Counting the bound states of a sech-type well in two-dimensional hyperbolic space

A particle in two-dimensional hyperbolic space of curvature −1 has H = −∇² + V with V = −12 sech²r − sech⁶r (ħ²/2m = 1), where r is the distance from a fixed point. How many levels E₀ < E₁ < … lie below the continuum among radial states? Also enclose the highest of them.

Bounds are rounded outwards (lower ones down, upper ones up). Gaps and percentages come from the rounded numbers as printed.

All levels below are those among radial states. Here ∇²ψ = ψ″ + ψ′ coth r, with weight sinh r. Put y = sech²r ∈ (0, 1], so that y′ = −2y tanh r, tanh²r = 1 − y and V = −12y − y³. The continuum starts at 1/4, which is also the min–max value of any level that doesn't exist.

The Pöschl–Teller potential V₀ = −20y has levels eₙ = 1/4 − (7/2 − 2n)² for n < 7/4, and a continuum from 1/4. Since
  V − V₀ = 8y − y³ = y(1 − y)(1 + y) + 7y ≥ 0
min–max gives E₂ ≥ 1/4. So there are at most two levels among radial states.

Take φ = sech r and the orthogonal χ = (y − 1/3)φ. Matrix elements are taken as (g, Hh) = ∫(g′h′ + Vgh). Averaging over the normalized φ², ⟨yⁿ⁺¹⟩/⟨yⁿ⟩ = (2n + 1)/(2n + 3), so ⟨y⟩ = 1/3, ⟨y²⟩ = 1/5, ⟨y³⟩ = 1/7, ⟨y⁴⟩ = 1/9 and ⟨y⁵⟩ = 1/11. Then
  (φ, Hφ) = ⟨1 − 13y − y³⟩ = 1 − 13/3 − 1/7 = −73/21
  (φ, Hχ) = ⟨−1/3 + 22y/3 − 15y² + y³/3 − y⁴⟩ = −1/3 + 22/9 − 3 + 1/21 − 1/9 = −20/21
  (χ, Hχ) = ⟨1/9 − 31y/9 + 19y² − 190y³/9 + 2y⁴/3 − y⁵⟩ = 1/9 − 31/27 + 19/5 − 190/63 + 2/27 − 1/11 = −2804/10395
  ‖χ‖² = ⟨1/9 − 2y/3 + y²⟩ = 1/9 − 2/9 + 1/5 = 4/45
The Ritz values solve (E + 73/21)(E + 701/231) = 500/49, so E₀ ≤ −752/231 − √((17/77)² + 500/49) < −6.457 and E₁ ≤ −752/231 + √((17/77)² + 500/49) < −0.053. That is below 1/4, so the count among radial states is exactly two.

The Pöschl–Teller potential V₀ = −5229y/400 has levels eₙ = 1/4 − (53/20 − 2n)² for n < 53/40, and a continuum from 1/4. Since
  V − V₀ = 429y/400 − y³ = y(1 − y)(1 + y) + 29y/400 ≥ 0
min–max gives E₁ ≥ −69/400.

So −0.173 ≤ E₁ ≤ −0.053, a gap of 39% of its binding energy (0.308). Numerically (uncertified) E₁ ≈ −0.0583. On the same scale the lower bound misses it by 37%, and the upper by 1.7%.